Cutting a 12-site piece of the triangular lattice into fragments: lower bounds in the Hubbard model

The sites, with one orbital each, lie on a triangular grid:

   1   2   3
 4   5   6   7
   8   9  10
    11  12

The 24 nearest-neighbour bonds are 1–2–3, 4–5–6–7, 8–9–10, 11–12, 1–4, 1–5, 2–5, 2–6, 3–6, 3–7, 4–8, 5–8, 5–9, 6–9, 6–10, 7–10, 8–11, 9–11, 9–12 and 10–12. The Hamiltonian is H = −t Σ hᵢⱼ + U Σ nᵢ↑nᵢ↓, where hᵢⱼ = Σσ (c†ᵢσ cⱼσ + h.c.) hops along a bond. Here t = 1 and U = 3, so energies are in units of t.

We bound E₀, the lowest energy of this finite lattice model with 11 electrons, using interacting pieces of at most four sites.

Bounds are rounded outwards (lower ones down, upper ones up), unless marked “about”. Gaps and percentages come from the printed numbers.

From above, the best determinant found gives −12.182 and a Lanczos vector of spin 1/2 over 731,808 determinants gives E₀ ≤ −13.406, with a hopping energy of −18.4. For a lower bound, put xᵢ = nᵢ − 1 and qᵢ = xᵢ²/2. Since Σxᵢ = −1, the on-site terms equal 3Σqᵢ − 1.5, and any multiple μ(Σxᵢ + 1) can be subtracted. If H is cut into pieces, E₀ is at least the sum of their lowest eigenvalues, each taken over all electron numbers N and spins S (Anderson's bound).

Start with the triangles. Each term is shared equally among those of the 13 pieces that contain it. Here μ = 1.2, which leaves a constant of −2.7. Like pieces share a row.

piece | how many | N, S | energy ≥
−h₁₂ − 0.5(h₁₅ + h₂₅) + 1.5q₁ + q₂ + 0.5q₅ − 0.6x₁ − 0.4x₂ − 0.2x₅ | 6 | 3, 1/2 | −1.7389
−h₁₄ − 0.5(h₁₅ + h₄₅) + 1.5(q₁ + q₄) + 0.5q₅ − 0.6(x₁ + x₄) − 0.2x₅ | 3 | 3, 1/2 | −1.6296
−0.5(h₂₅ + h₂₆ + h₅₆) + q₂ + 0.5(q₅ + q₆) − 0.4x₂ − 0.2(x₅ + x₆) | 3 | 2, 0 | −1.2317
−0.5(h₅₆ + h₅₉ + h₆₉) + 0.5(q₅ + q₆ + q₉) − 0.2(x₅ + x₆ + x₉) | 1 | 2, 0 | −1.4008

So E₀ ≥ −2.7 − 6×1.7389 − 3×1.6296 − 3×1.2317 − 1.4008 = −23.1181. The pieces' ground states disagree: ⟨h₂₅⟩ is 0.54 in {1, 2, 5} but 1.36 in {2, 5, 6} (the symmetry-averaged trial state has 0.65), and ⟨q₅⟩ is 0.053 in {1, 4, 5} but 0.267 in {5, 8, 9} (the trial state has 0.215). Moving a little of a term to the piece where it contributes the higher energy raises the sum.

The next table tunes the shares, then adds a free-electron piece that spans the whole graph (its minimum is −Σ|one-electron levels|), and then lets overlapping pieces trade terms Sᵢ·Sⱼ, xᵢxⱼ and longer hops that cancel in the sum. Each entry has its own tuned μ.

pieces | how many | sites in each | equal | tuned | free piece | trades | gap/hopping energy | seconds
bonds | 24 | 2 | −38.62 | −38.07 | −18.89 | −18.89 | 30% | 0.3
connected triples | 55 | 3 | −27.85 | −21.62 | −17.54 | −17.20 | 21% | 1.8
triangles | 13 | 3 | −23.12 | −22.06 | −17.64 | −17.64 | 23% | 0.4
connected sets of four | 123 | 4 | −25.86 | −17.11 | −16.25 | −15.95 | 14% | 16
fused triangles (joined in pairs where they share a bond) | 15 | 4 | −18.42 | −17.11 | −16.25 | −16.13 | 15% | 0.5

For the connected sets of four, the three steps remove 70%, 7% and 2% of the equal shares' gap. Without the free piece, the tuned bonds, connected triples and triangles do worse than simply dropping U, which gives about −19.72.

Here is a whole certificate on the fused triangles, with the shares from the column “trades” rounded. Here μ = −0.05, which leaves a constant of −1.45. Copies are images under the symmetries of H. A piece's slack is its mean in the symmetry-averaged trial state less its bound.

piece | copies | N, S | energy ≥ | slack
−0.53h₁₂ − 0.38h₁₄ − 0.3h₁₅ − 0.35h₂₅ − 0.28h₄₅ + 2.59q₁ + 1.19q₂ + 0.34q₄ + 1.02q₅ + 0.01x₁ − 0.02x₂ − 0.11x₄ + 0.03x₅ − 0.03x₁x₂ + 0.17x₁x₅ − 0.1x₂x₅ − 0.18x₄x₅ + 0.01(S₁·S₂ + S₂·S₅) + 0.11S₁·S₅ − 0.11S₄·S₅ | 6 | 4, 0 | −0.828 | 0.269
−0.05h₁₂ − 0.04(h₁₅ + h₂₅) − 0.01h₁₆ − 0.03(h₂₆ + h₅₆) + 0.07q₁ + 0.3q₂ + 0.17q₅ + 0.06q₆ + 0.02(x₂ + x₅) + 0.01x₆ + 0.03x₁x₂ + 0.01x₁x₅ + 0.06x₂x₅ + 0.05x₂x₆ + 0.02x₅x₆ − 0.01(S₁·S₂ + S₂·S₆ + S₅·S₆) + 0.01S₂·S₅ | 6 | 3, 1/2 | −0.087 | 0.050
−0.03(h₂₅ + h₂₆) − 0.02h₂₉ − 0.05(h₅₆ + h₅₉ + h₆₉) + 0.02q₂ + 0.21(q₅ + q₆) + 0.08q₉ − 0.01(x₂ + x₉) − 0.01(x₂x₅ + x₂x₆) − 0.02(x₅x₉ + x₆x₉) − 0.01(S₂·S₅ + S₂·S₆) + 0.02S₅·S₆ | 3 | 2, 0 | −0.096 | 0.080
−0.42(h₁₂ + h₂₃ + h₄₈ + h₇,₁₀ + h₈,₁₁ + h₁₀,₁₂) − 0.24(h₁₄ + h₃₇ + h₁₁,₁₂) − 0.38(h₁₅ + h₃₆ + h₄₅ + h₆₇ + h₉,₁₁ + h₉,₁₂) + 0.01(h₁₆ + h₃₅ + h₄₉ + h₅,₁₁ + h₆,₁₂ + h₇₉) − 0.55(h₂₅ + h₂₆ + h₅₈ + h₆,₁₀ + h₈₉ + h₉,₁₀) + 0.02(h₂₉ + h₅,₁₀ + h₆₈) − 0.79(h₅₆ + h₅₉ + h₆₉) + 0.15(x₁ + x₃ + x₄ + x₇ + x₁₁ + x₁₂) + 0.06(x₂ + x₈ + x₁₀) − 0.06(x₅ + x₆ + x₉) | 1 | free | −9.001 | 0.669

So E₀ ≥ −1.45 − 6×0.828 − 6×0.087 − 3×0.096 − 9.001 = −16.229. The slacks of all copies add up to 2.823, which is this certificate's gap, and 57% of that lies in the piece on {1, 2, 4, 5} and its images. The best entry in the table of all the cuts gives −15.95 ≤ E₀ ≤ −13.406.